Sharing out the kinetic energy in HeH₅⁶⁺ as a pentagonal pyramid

Nuclei 1–5 (charge 1) are at height z = 0, 0.85 from the z axis, at azimuths 0°, 72°, …, 288°; nucleus 6 (charge 2) is at (0,0,1). They are held fixed. An electron in ℝ³, at distances r₁, …, r₆ from them, has H = −½Δ − 1/r₁ − … − 1/r₅ − 2/r₆ in atomic units. How well do fragments of fewer than 6 nuclei bound its ground energy E from below?

Bounds are rounded outwards (lower ones down, upper ones up). Gaps, and the percentages of them closed, come from the printed bounds.

The point group C₅v makes the sites within {1–5} equivalent. The distances are
site | to 1 | to 2 | to 3 | to 4 | to 5 | to 6
1 | 0 | 0.999 | 1.62 | 1.62 | 0.999 | 1.31
6 | 1.31 | 1.31 | 1.31 | 1.31 | 1.31 | 0

If H is an average of Hamiltonians with charges on fewer sites, E is at least the average of their ground energies, since H's ground state is a trial state for each of these fragments. If each fragment's weight is shared among its images under C₅v, it's enough to match the total charges 5 on {1–5} and 2 on {6}. Single atoms do best with charge 7 each and the weights 5/7 and 2/7, which gives E ≥ −24.5. For more sites, a search with linear programs picks weights, and charges in steps of 0.5. Pairs are certified in spheroidal coordinates, larger fragments by Birman–Schwinger.

With nearest-neighbour pairs:
−½Δ − 3.5/r₁ − 3.5/r₂ (sites 0.999 apart) ≥ −10.38, weight 3/7
−½Δ − 3.5/r₁ − 3.5/r₆ (sites 1.31 apart) ≥ −9.19, weight 4/7
The charges add up: (3/7)(7) + (4/7)(3.5) = 5 on {1–5}; (4/7)(3.5) = 2 on {6}. So E ≥ −(3/7)(10.38) − (4/7)(9.19) ≥ −9.70.

With all pairs:
−½Δ − 3.5/r₁ − 3.5/r₃ (sites 1.62 apart) ≥ −8.48, weight 3/7
−½Δ − 3.5/r₁ − 3.5/r₆ (sites 1.31 apart) ≥ −9.19, weight 4/7
The charges add up: (3/7)(7) + (4/7)(3.5) = 5 on {1–5}; (4/7)(3.5) = 2 on {6}. So E ≥ −(3/7)(8.48) − (4/7)(9.19) ≥ −8.89.

With triples:
−½Δ − 2.5/r₁ − 2.5/r₃ − 2/r₆ (sites 1.62, 1.31, 1.31 apart) ≥ −6.81, weight 1
Its images average to H, so E ≥ −6.81.

With quadruples:
−½Δ − 1/r₁ − 1.5/r₂ − 2/r₄ − 2/r₆ (sites 0.999, 1.62, 1.31, 1.62, 1.31, 1.31 apart) ≥ −5.91, weight 1/2
−½Δ − 1.5/r₁ − 2/r₂ − 2/r₄ − 2/r₆ ≥ −7.01, weight 1/2
The charges add up: (1/2)(4.5) + (1/2)(5.5) = 5 on {1–5}; (1/2)(2) + (1/2)(2) = 2 on {6}. So E ≥ −(1/2)(5.91) − (1/2)(7.01) ≥ −6.46.

All 6 nuclei together, with 17 Sturmian shells each, give −6.2663 ≤ E ≤ −6.2624 in 1.7 s. Gaps are measured from −6.2624.
fragments | site sets tried | lower | gap/(−E) | previous gap closed | added time
atoms | 2 | −24.5 | 291% | – | –
nearest-neighbour pairs | 2 | −9.70 | 55% | 81% | 0.1 s
all pairs | 3 | −8.89 | 42% | 24% | 0.1 s
triples | 4 | −6.81 | 8.7% | 79% | 4.1 s
quadruples | 3 | −6.46 | 3.2% | 64% | 9.3 s

By weight, the chosen pairs are 1.44 apart, against 1.31 over all 15 pairs. Searching again without one pair and its equivalents takes −8.89 to −11.73 for {1,6} and −9.70 for {1,3}. The pair bound lets each fragment choose its own state, with these uncertified moments:
state | ⟨−½Δ⟩ | ⟨1/r⟩ at 1–5 | ⟨1/r⟩ at 6
{1,3}, charges 3.5, 3.5 | 5.54 | 2.00 | –
{1,6}, charges 3.5, 3.5 | 5.36 | 2.08 | 2.08
all 6 | 1.8 | 0.973 | 1.61
On average they pay 5.44 of kinetic energy for 14.3 of attraction, where the real state pays 1.8 for 8.1.

The nuclei repel by at least 15.71, so the −9.70 from nearest-neighbour pairs, unlike the atoms' bound, puts this geometry above −2, the energy of He⁺ and 5 distant bare nuclei.